Contact forces on a line: energy bounds for AAB, AAAB, AAAAB and AAAAAB with masses 1 : 2

Particles on a continuous line, at zero total momentum, have H = Σpᵢ²/2mᵢ − Σgᵢⱼ δ(xᵢ − xⱼ), with ħ = 1, masses m_A = 1 and m_B = 2, and couplings g_AA = 3 and g_AB = 1. Like particles are bosons. Bound the bottom E of the spectrum of AAB, AAAB, AAAAB and AAAAAB, and test its stability.

Bounds given as decimals are rounded outwards (lower ones down, upper ones up), and decimal values of ε down. Percentages come from the printed numbers.

Pairs. If the kinetic energy is shared out as Σaᵢⱼpᵢⱼ², with pᵢⱼ conjugate to xᵢ − xⱼ, each attractive pair contributes at least −g²/4a. With μ the reduced mass, the naive a = 1/[2μ(N − 1)], for N particles, drops the pairs' overall motion, and Hall and Post's a = (mᵢ + mⱼ)/(2μΣm) does not. Their optimized version also mixes spectators' momenta into each pᵢⱼ (particles are numbered alphabetically). Percentages are gaps to the best upper bound, relative to its size.
For AAB, the attractive pairs AA and AB get a = (1/2, 3/8) and E ≥ −9/2 + 2 × (−2/3) = −35/6 (65%), or a = (1/2, 9/16) and E ≥ −9/2 + 2 × (−4/9) = −97/18 (53%). With p₁₂ = (p₁ − p₂)/2 and p₁₃ = (p₁ − p₃)/2 + (1/6)p₂, the shares can be a = (0.9200, 0.3600), rounded down, and E ≥ −3.835 (8.6%).
For AAAB, the attractive pairs AA and AB get a = (1/3, 1/4) and E ≥ 3 × (−27/4) + 3 × (−1) = −93/4 (96%), or a = (2/5, 9/20) and E ≥ 3 × (−45/8) + 3 × (−5/9) = −445/24 (56%). With p₁₂ = (p₁ − p₂)/2 and p₁₄ = (p₁ − p₄)/2 + (1/8)(p₂ + p₃), the shares can be a = (0.6203, 0.2469), rounded down, and E ≥ −13.92 (17%).
For AAAAB, the attractive pairs AA and AB get a = (1/4, 3/16) and E ≥ 6 × (−9) + 4 × (−4/3) = −178/3 (115%), or a = (1/3, 3/8) and E ≥ 6 × (−27/4) + 4 × (−2/3) = −259/6 (57%). With p₁₂ = (p₁ − p₂)/2 and p₁₅ = (p₁ − p₅)/2 + (1/8)(p₂ + p₃ + p₄), the shares can be a = (0.4744, 0.1814), rounded down, and E ≥ −33.97 (23%).
For AAAAAB, the attractive pairs AA and AB get a = (1/5, 3/20) and E ≥ 10 × (−45/4) + 5 × (−5/3) = −725/6 (128%), or a = (2/7, 9/28) and E ≥ 10 × (−63/8) + 5 × (−7/9) = −2975/36 (56%). With p₁₂ = (p₁ − p₂)/2 and p₁₆ = (p₁ − p₆)/2 + (1/8)(p₂ + p₃ + p₄ + p₅), the shares can be a = (0.38392, 0.14285), rounded down, and E ≥ −67.36 (27%).

Orderings. Cut space into the orderings of the particles, and split each contact's g into shares y and y′ for the two orderings that meet there. In one ordering, give the particles numbers u that step up by y from left to right. Completing the squares |∂ᵢΨ + 2mᵢuᵢΨ|², with Σmu shifted to 0, absorbs those shares and leaves the energy ε = −2[Σmu² − (Σmu)²/Σm], so E ≥ min ε. One choice is y = g/2. Another is Barta's, 2mᵢuᵢ = −∂ᵢ ln ψ for ψ = exp(−Σκᵢⱼ|xᵢ − xⱼ|) with κ = μg, and then ε is ψ's local energy. Mirror images are counted together.
For AAB, κ = 3/2 (AA) and 2/3 (AB).
ordering | ε for y = g/2 | 2mu from ψ | its ε
AAB | −43/8 | −13/6, 5/6, 4/3 | −113/36
ABA | −1 | −13/6, 0, 13/6 | −169/36
Halving is limited by AAB, where u = (0, 3/2, 2) and E ≥ −2[41/4 − (11/2)²/4] = −43/8 (52%). Barta's choice is limited by ABA, and gives E ≥ −169/36 (33%).
For AAAB, κ = 3/2 (AA) and 2/3 (AB).
ordering | ε for y = g/2 | 2mu from ψ | its ε
AAAB | −93/5 | −11/3, −2/3, 7/3, 2 | −32/3
AABA | −37/5 | −11/3, −2/3, 2/3, 11/3 | −124/9
Halving is limited by AAAB, where u = (0, 3/2, 3, 7/2) and E ≥ −2[143/4 − (23/2)²/5] = −93/5 (57%). Barta's choice is limited by AABA, and gives E ≥ −124/9 (16%).
For AAAAB, κ = 3/2 (AA) and 2/3 (AB).
ordering | ε for y = g/2 | 2mu from ψ | its ε
AAAAB | −128/3 | −31/6, −13/6, 5/6, 23/6, 8/3 | −151/6
AAABA | −281/12 | −31/6, −13/6, 5/6, 4/3, 31/6 | −179/6
AABAA | −17 | −31/6, −13/6, 0, 13/6, 31/6 | −565/18
Halving is limited by AAAAB, where u = (0, 3/2, 3, 9/2, 5) and E ≥ −2[163/2 − 19²/6] = −128/3 (55%). Barta's choice is limited by AABAA, and gives E ≥ −565/18 (14%).
For AAAAAB, κ = 3/2 (AA) and 2/3 (AB).
ordering | ε for y = g/2 | 2mu from ψ | its ε
AAAAAB | −80 | −20/3, −11/3, −2/3, 7/3, 16/3, 10/3 | −440/9
AAAABA | −52 | −20/3, −11/3, −2/3, 7/3, 2, 20/3 | −496/9
AAABAA | −38 | −20/3, −11/3, −2/3, 2/3, 11/3, 20/3 | −524/9
Halving is limited by AAAAAB, where u = (0, 3/2, 3, 9/2, 6, 13/2) and E ≥ −2[152 − 28²/7] = −80 (51%). Barta's choice is limited by AAABAA, and gives E ≥ −524/9 (10%).

Best shares. Maximizing min ε, with y + y′ ≥ g at each contact, is a convex problem, whose solution is rounded here. The last column compares its multipliers with the orderings' probabilities in the best one-term trial state, each rounded so that they add up to 1. For AAB:
ordering | y | ε | probability
AAB | 1.5, 0.06 | −3.563 | 0.700 / 0.746
ABA | 0.94, 0.94 | −3.535 | 0.300 / 0.254
So E ≥ −3.563, and with six decimals in y, E ≥ −3.554 (0.65%, 0.05 s).
For AAAB:
ordering | y | ε | probability
AAAB | 1.5, 1.5, −0.4 | −11.91 | 0.550 / 0.600
AABA | 1.5, 0.5, 1.4 | −11.94 | 0.450 / 0.400
So E ≥ −11.94, and with six decimals in y, E ≥ −11.919 (0.51%, 0.01 s).
For AAAAB:
ordering | y | ε | probability
AAAAB | 1.5, 1.5, 1.5, −0.856 | −27.69 | 0.458 / 0.506
AAABA | 1.5, 1.5, 0.048, 1.856 | −27.68 | 0.367 / 0.337
AABAA | 1.5, 0.952, 0.952, 1.5 | −27.68 | 0.175 / 0.157
So E ≥ −27.69, and with six decimals in y, E ≥ −27.68 (0.40%, 0.02 s).
For AAAAAB:
ordering | y | ε | probability
AAAAAB | 1.5, 1.5, 1.5, 1.5, −1.32 | −53.07 | 0.395 / 0.437
AAAABA | 1.5, 1.5, 1.5, −0.41, 2.32 | −53.10 | 0.313 / 0.292
AAABAA | 1.5, 1.5, 0.5, 1.41, 1.5 | −53.11 | 0.292 / 0.271
So E ≥ −53.11, and with six decimals in y, E ≥ −53.09 (0.30%, 0.02 s).

Upper bounds. The state exp(−Σ c × gap between neighbours) is continuous if each rate c depends only on the two groups that the gap separates, and an ordering then has weight Π1/c, as does its mirror image.
For AAB, ψ has c = 13/6 (A|AB) and 4/3 (B|AA), and the weighted mean of its ε gives E ≤ −3.504. Rates (2.2, 1.5) give −3.521, and a sum of six such terms gives −3.531 (0.4 s).
For AAAB, ψ has c = 11/3 (A|AAB), 2 (B|AAA) and 13/3 (AA|AB), and the weighted mean of its ε gives E ≤ −200/17. Rates (3.6, 2.4, 4.5) give −11.835, and a sum of six such terms gives −11.858 (1 s).
For AAAAB, ψ has c = 31/6 (A|AAAB), 8/3 (B|AAAA), 22/3 (AA|AAB) and 13/2 (AB|AAA), and the weighted mean of its ε gives E ≤ −27.36. Rates (5.1, 3.4, 7.4, 6.9) give −27.54, and a sum of six such terms gives −27.57 (2.3 s).
For AAAAAB, ψ has c = 20/3 (A|AAAAB), 10/3 (B|AAAAA), 31/3 (AA|AAAB), 26/3 (AB|AAAA) and 11 (AAA|AAB), and the weighted mean of its ε gives E ≤ −2680/51. Rates (6.6, 4.4, 10, 9.3, 11) give −52.77, and a sum of six such terms gives −52.93 (3.9 s).

Result. The same method bounds the fragments, whose energies are the break-up thresholds. For AAB, −3.554 ≤ E ≤ −3.531. The thresholds obey E(AA) ≥ −9/4 and E(AB) ≥ −1/3, so AAB is stable by at least 1.2. For AAAB, −11.919 ≤ E ≤ −11.858. The thresholds obey E(AAA) ≥ −9.000, E(AAB) ≥ −3.554 and E(AB) + E(AA) ≥ −2.584, so AAAB is stable by at least 2.8. For AAAAB, −27.68 ≤ E ≤ −27.57. The thresholds obey E(AAAA) ≥ −22.50, E(AAAB) ≥ −11.92, E(AAA) + E(AB) ≥ −9.34 and E(AAB) + E(AA) ≥ −5.81, so AAAAB is stable by at least 5.0. For AAAAAB, −53.09 ≤ E ≤ −52.93. The thresholds obey E(AAAAA) ≥ −45.00, E(AAAAB) ≥ −27.68, E(AAAA) + E(AB) ≥ −22.84 and E(AAAB) + E(AA) ≥ −14.17, and the rest are no lower than the last, so AAAAAB is stable by at least 7.9.